Relaxation rate of a kinetically constrained spin chain

In equilibrium the sites of an infinite chain independently hold 0 or 1, with probabilities 2/5 and 3/5. Site i is redrawn at rate 1 in the surroundings 0·11, 1·00, 1·11 and at rate 2 in the surroundings 0·00 (the dot is site i), and is frozen otherwise. Bound the generator's gap Δ.

All bounds are rounded outwards (lower ones down, upper ones up). The percentage width comes from the printed bounds.

Minus the generator is H = Σhᵢ, where hᵢ = g(1 − average over site i), and the rate g depends on the context, which is written with a dot for that site. A site with 11 on its right is always mobile, so that string can spread to free any site, and only constants are invariant.

On 2 free sites (in parentheses) between fixed ones, the nonzero blocks of H are
0(00,01,10,11)00: [[12,−6,−6,0], [−4,4,0,0], [−4,0,7,−3], [0,0,−2,2]]/5, characteristic polynomial x(25x³ − 125x² + 152x − 40), eigenvalues 0, 0.364, 1.33, 3.31
0(00,10)01: [[6,−6], [−4,4]]/5, eigenvalues 0, 2
0(00,01,10,11)11 (and 1 more with this spectrum): [[3,−3,0,0], [−2,5,0,−3], [0,0,3,−3], [0,−2,−2,4]]/5, characteristic polynomial x(x − 1)(5x² − 10x + 3), eigenvalues 0, (5 − √10)/5, 1, (5 + √10)/5
0(01,11)10 (and 2 more with this spectrum): [[3,−3], [−2,2]]/5, eigenvalues 0, 1
1(00,01,10,11)00: [[9,−6,−3,0], [−4,4,0,0], [−2,0,5,−3], [0,0,−2,2]]/5, characteristic polynomial x(25x³ − 100x² + 101x − 20), eigenvalues 0, 0.261, 1.21, 2.53

On 3 free sites, the slowest blocks of H are
0(000,001,010,011,100,101,110,111)00: [[18,−6,−6,0,−6,0,0,0], [−4,4,0,0,0,0,0,0], [−4,0,7,−3,0,0,0,0], [0,0,−2,5,0,0,0,−3], [−4,0,0,0,13,−6,−3,0], [0,0,0,0,−4,4,0,0], [0,0,0,0,−2,0,5,−3], [0,0,0,−2,0,0,−2,4]]/5, characteristic polynomial x(5x − 4)(625x⁶ − 7000x⁵ + 28400x⁴ − 52810x³ + 46415x² − 17626x + 2320), eigenvalues 0, 0.298, 0.434, 4/5, 1.27, …
1(000,001,010,011,100,101,110,111)00: [[15,−6,−6,0,−3,0,0,0], [−4,4,0,0,0,0,0,0], [−4,0,7,−3,0,0,0,0], [0,0,−2,5,0,0,0,−3], [−2,0,0,0,11,−6,−3,0], [0,0,0,0,−4,4,0,0], [0,0,0,0,−2,0,5,−3], [0,0,0,−2,0,0,−2,4]]/5, characteristic polynomial x(5x − 4)(5x² − 15x + 4)(125x⁴ − 900x³ + 2000x² − 1608x + 335), eigenvalues 0, (15 − √145)/10, 0.315, 4/5, 1.27, …
1(000,010,100,110)01: [[9,−6,−3,0], [−4,4,0,0], [−2,0,5,−3], [0,0,−2,2]]/5, characteristic polynomial x(25x³ − 100x² + 101x − 20), eigenvalues 0, 0.261, 1.21, 2.53

Upper bounds. A test function Σₓe^(ikx)uₓ gives Δ ≤ f/S, its Dirichlet form over its variance, per site. Below, [w] is 1 where the string w occurs and 0 elsewhere. For u = [010101] at k = π, f sums probability × rate × |change|² over one direction of each move that contributes: 01010(1→0)00 0.00221 × 4/5 × 1; 01010(1→0)11 0.00498 × 2/5 × 1; 0101(1→0)11 972/78125 × 2/5 × 1. S is the Fourier sum of the covariances at all distances, and both come from unrounded values. The best few distinct bounds from each length of string, with k the best multiple of π/2 or π/3 for each u:
u | mean | covariance at distance 0, 1, … | k | S | f | Δ ≤
[0] | 2/5 | 6/25 | 0 | 6/25 | 438/3125 | 73/125
[10] | 6/25 | 114/625, −36/625 | π | 186/625 | 546/3125 | 91/155
[11] | 9/25 | 144/625, 54/625 | 0 | 252/625 | 828/3125 | 23/35
[010] | 12/125 | 0.0868, −144/15625, 216/15625 | π | 2076/15625 | 948/15625 | 79/173
[110] | 18/125 | 0.123, −324/15625, −324/15625 | π/2 | 2574/15625 | 1062/15625 | 59/143
[0101] | 36/625 | 0.0543, −0.00332, 0.0105, −0.00332 | π | 34596/390625 | 2844/78125 | 395/961
[01010] | 72/3125 | 0.0225, −0.000531, 0.00500, −0.000531, … | π | 0.03622 | 0.01456 | 0.402
[010101] | 216/15625 | 0.0136, −0.000191, 0.00313, −0.000191, … | π | 0.02224 | 0.008737 | 0.393
Optimizing u on 2, 3, 7, 9 sites (2, 4, 64, 256 parameters, 0.3 s) gives Δ ≤ 0.563, 0.308, 0.221, 0.205 at k = π, 0, 0, 0.

Lower bounds. Let εₘ be the least nonzero level of m consecutive terms with the worst fixed boundary. Terms more than 2 apart commute, so their products are ≥ 0, and ‖h‖ ≤ 2. Squaring the block and adding its translates, as Knabe did, then gives Δ ≥ (mεₘ − 2² × 2)/(m − 2), which no length below makes positive. More flexibly, a semidefinite program makes Σᵢⱼhᵢhⱼ/(m − |i − j|) − γΣhᵢ/m + Y⊗1 − 1⊗Y ≥ 0 on the block, where Y acts on the excited states of m − 1 terms, within each class of strings that they connect. Over all translates Y cancels and only distant products are missing, so H² ≥ γH and Δ ≥ γ.
m | largest matrix | εₘ ≥ | that boundary | unknowns in Y | γ | seconds
3 | 8 | 0.2611 | 1…01 | 28 | fails (≈ −0.66) | 0.02
4 | 16 | 0.2363 | 1…00 | 140 | fails (≈ −0.12) | 0.04
5 | 32 | 0.2363 | 1…01 | 620 | 0.0994 | 0.2
6 | 64 | 0.2177 | 1…00 | 2604 | 0.135 | 4
7 | 128 | 0.2135 | 1…11 | – | not run | 0.05
8 | 256 | 0.2034 | 1…00 | – | not run | 0.2

What mattered at m = 5. Each version of that inequality is limited by a worst block state (uncertified), whose products at distance 0, 1, … add up to about the best γ, in units of its energy. With Y = 0 it has 47, <1, 53, ≈0, ≈0% of its energy on successive terms, whereas Y forces equal shares.
version | % of its energy in the leading contexts | products by distance | γ
Y = 0 | 0·00: 89, 1·00: 6, 0·11: 5 | 1.893, −0.001, −2.408, ≈0, ≈0 | none
no products beyond distance 2 | 0·00: 35, 1·11: 35, 1·00: 20, 0·11: 10 | 1.349, −0.293, −1.346 | none
full | 1·11: 46, 0·00: 31, 1·00: 13, 0·11: 10 | 1.3108, −0.2085, −1.1324, 0.0839, 0.0457 | 0.0994

So 0.135 ≤ Δ ≤ 0.205, a width of 34% of the upper bound.